A one-dimensional cluster ABC with contact forces

The real line holds one particle A of mass 5, one particle B of mass 9 and a fixed centre C. H = Σpᵢ²/2mᵢ + Σgᵢⱼδ(xᵢ − xⱼ) over three pairs (ħ = 1), where g(AB) = 1, g(AC) = −2 and g(BC) = −1. Is ABC stable, and where is the bottom E of its spectrum?

Decimal bounds, including those on the margin of stability, are rounded outwards (lower ones down, upper ones up). Percentages come from the printed bounds.

A pair of reduced mass μ has the cusp exp(−κ|x|), with κ = −μg: κ(AB) = −1 × 45/14 = −45/14, κ(AC) = 2 × 5 = 10 and κ(BC) = 1 × 9 = 9. So AC is bound at −½ × 10 × 2 = −10 and BC is bound at −½ × 9 × 1 = −9/2.

Share each particle's kinetic energy equally among its attractive pairs (one for A, one for B), which then have reduced masses μ(AC) = 5 and μ(BC) = 9. Dropping the AB repulsion leaves E ≥ −Σμg²/2 = −29/2 = −14.5000.

Barta: E is at least the least Hψ/ψ of any positive ψ. The product ψ of the three cusps cancels every δ, and decays in each gap at the rate a = Σκ of the pairs spanning it. With vᵢ = −∂ᵢ ln ψ/mᵢ, the three orderings up to reflection have
ordering | a | v | Hψ/ψ = −Σ½mv² | probability
ABC | 95/14, 19 | −19/14, −19/14, 0 | −1805/392 − 3249/392 = −361/28 | 81/442
ACB | 95/14, 81/14 | −19/14, 0, 9/14 | −1805/392 − 729/392 = −181/28 | 133/221
BAC | 81/14, 19 | −9/14, −37/14, 0 | −729/392 − 6845/392 = −541/28 | 95/442
The least value, in BAC, proves E ≥ −541/28 ≥ −19.3215. The probabilities go as 1/Πa, and averaging gives E ≤ −64391/6188 ≤ −10.4057.

The v need not be a gradient. Squaring ∂ᵢ + mᵢvᵢ proves E ≥ −max Σ½mv² whenever the separation speeds of two neighbours, before and after their exchange, add up to at least −2g: −2 for AB, 4 for AC and 2 for BC. The centre C keeps v = 0. The optimum rounds to this, with v reversed and negated in mirror images.
ordering | v | Σ½mv²
ABC | −1.12, −1.33, 0 | 11.09605
ACB | −1.92, 0, 0.67 | 11.23605
BAC | −0.29, −2.08, 0 | 11.19445
In ACB, for instance, AC has 1.92 + 2.08 = 4 with CAB and CB has 0.67 + 1.33 = 2 with ABC. Hence E ≥ −11.23605.

For an upper bound, let the rate in a gap depend freely on the two groups that it separates: a = 8.2 for A–BC, 5.4 for B–AC and 17.1 for C–AB.
ordering | probability | v | Σ½mv² | contacts Σga
ABC | 0.1759 | −1.64, −89/90, 0 | 11.12 | 8.2 − 17.1 = −8.9
ACB | 0.5570 | −1.64, 0, 0.6 | 8.344 | −16.4 − 5.4 = −21.8
BAC | 0.2671 | −0.6, −2.34, 0 | 15.31 | 5.4 − 34.2 = −28.8
The unrounded entries give E ≤ −10.7072, and sums of 3, 8 and 24 such functions give −10.7872, −10.8727 and −10.8885 (0.72 s).

Against E ≤ −10.8885, relative gaps are 33% for shared kinetic energy, 77% for Barta and 2.8% for the unrounded v, whose bound is −11.1984 (9 ms). Dropping the AB repulsion lowers that to −14.500. Uncertified, the optimum's multipliers (and the trial state) give probability 0.481 (0.528) to ACB, 0.356 (0.305) to BAC and 0.163 (0.167) to ABC, while ⟨δ⟩ is 1.84 (2.46) for AB, 9.24 (9.25) for AC and 5.76 (5.76) for BC.

Thresholds are −10 for B + AC, −9/2 for A + BC and 0 for C + AB. So ABC is stable, by at least 0.8885 and at most 1.1984, against B + AC.